Stability against breakup of a negative biexciton with hole masses 3 and 1 and electron masses 2, 2 and 1 in a plane

Five point charges move in a continuous plane, with H = Σ pᵢ²/2mᵢ + Σᵢ<ⱼ qᵢqⱼ/rᵢⱼ and ħ = 1. Particles 1 to 5 have charges +1, −1, −1, +1, −1 and masses 3, 2, 2, 1, 1. E is the bottom of the spectrum, at zero total momentum, with identical particles symmetric in space. Labels such as 12 name groups of particles. Is there a bound state, and by how much?

All bounds are rounded outwards (lower ones down, upper ones up). Percentages come from the printed numbers and, except the first trial function's, are rounded down.

By the HVZ theorem the continuum starts at the lowest breakup into two fragments. A trial energy proves binding only against lower bounds on those. A fragment with no attraction counts as 0, and a pair with attraction −g/r and ν = 1/mᵢ + 1/mⱼ has −2g²/ν. Triples are bounded below by a verified local energy (Barta) or by their pairs, and quadruples by a splitting into triples. Upper bounds come from Gaussians or from their own breakups. Rounded outwards:
12, 13: g = 1, ν = 5/6, energy −2.4
15: g = 1, ν = 4/3, energy −1.5
24, 34: g = 1, ν = 1.5, energy [−1.3334, −1.3333]
45: g = 1, ν = 2, energy −1
123: [−2.7020, −2.6795], at least 11% below its pair 12
124, 134: [−2.4128, −2.4032], at least 0.13% below its pair 12
125, 135: [−2.4188, −2.4090], at least 0.37% below its pair 12
145: [−1.5285, −1.5201], at least 1.3% below its pair 15
234: [−1.5287, −1.5181], at least 13% below its pair 24
245, 345: [−1.3772, −1.3697], at least 2.7% below its pair 24
1234: [−4.7447, −4.0945]
1235: [−3.1609, −2.6795]
1245, 1345: [−4.0969, −3.5013]
2345: [−1.8502, −1.5181]

The breakups, up to symmetry, are:
fragments | their charges | energy
1234 + 5 | 0, −1 | [−4.7447, −4.0945]
245 + 13 | −1, 0 | [−3.7772, −3.7697]
125 + 34 | −1, 0 | [−3.7522, −3.7423]
123 + 45 | −1, 0 | [−3.7020, −3.6795]
1245 + 3 | 0, −1 | [−4.0969, −3.5013]
234 + 15 | −1, 0 | [−3.0287, −3.0181]
1235 + 4 | −2, +1 | [−3.1609, −2.6795]
124 + 35 | +1, −2 | [−2.4128, −2.4032]
145 + 23 | +1, −2 | [−1.5285, −1.5201]
2345 + 1 | −2, +1 | [−1.8502, −1.5181]
235 + 14 | −3, +2 | 0
The threshold is in [−4.7447, −4.0945].

A first trial function is exp(−Σ aᵢⱼrᵢⱼ²), with a₁₂ = a₁₃ = 1.0, a₁₅ = 0.0060, a₂₄ = a₃₄ = 0.28, a₄₅ = 0.0026 and the rest zero. Its kinetic energy is Σaν ≈ (2 × 1.0 × 5/6 + 0.0060 × 4/3 + 2 × 0.28 × 1.5 + 0.0026 × 2) ≈ 2.52. Each ⟨1/r⟩ is √(2π/Ω), where Ω is the pair's resistance in a network of conductances aᵢⱼ: Ω₁₂ = Ω₁₃ = 0.8902, Ω₁₄ = 2.276, Ω₁₅ = 116.5, Ω₂₃ = 1.563, Ω₂₄ = Ω₃₄ = 2.171, Ω₂₅ = Ω₃₅ = 117.1, Ω₄₅ = 117.4. The potential energy is −2 × 2.657 + 1.662 − 0.2322 + 2.005 − 2 × 1.701 + 2 × 0.2316 − 0.2313 ≈ −5.05. The total, about −2.53, is 47% short of −4.7447.

Sums of such Gaussians, symmetrized and with every aᵢⱼ locally optimized as a random search adds terms, under a growing cap on their widths, give in ball arithmetic the upper bounds U. Margins are relative, and rounded down.
Gaussians | U | margin below −4.7447 | below −4.0945 (no proof) | seconds
1 | −3.04 | −36.0% | −25.8% | 0.07
4 | −3.79 | −20.2% | −7.44% | 0.3
12 | −4.03 | −15.1% | −1.58% | 1
35 | −4.1553 | −12.5% | 1.48% | 2.0
100 | −4.1976 | −11.6% | 2.51% | 6.0
300 | −4.2059 | −11.4% | 2.72% | 39

The best U is 0.11 below the fragments' own upper bound, but two upper bounds prove nothing. Binding stays unproved until 1234 + 5 can be shown to lie above −4.2059. A separate splitting of H into triples gives E ≥ −6.077, so the binding energy is at most 1.99.

In the last trial state (⟨1/r⟩ is rounded so as to raise the energy, and ⟨r⟩ is uncertified):
pairs | qᵢqⱼ | ⟨1/r⟩ | ⟨r⟩ | ⟨r⟩ of the pair alone
12, 13 | −1 | 3.3374 | 0.687 | 0.417
14 | +1 | 1.4773 | 1.07 | –
15 | −1 | 1.1740 | 1.80 | 0.667
23 | +1 | 1.5458 | 1.01 | –
24, 34 | −1 | 2.0322 | 0.975 | 0.750
25, 35 | +1 | 0.86189 | 1.91 | –
45 | −1 | 1.2451 | 1.74 | 1.00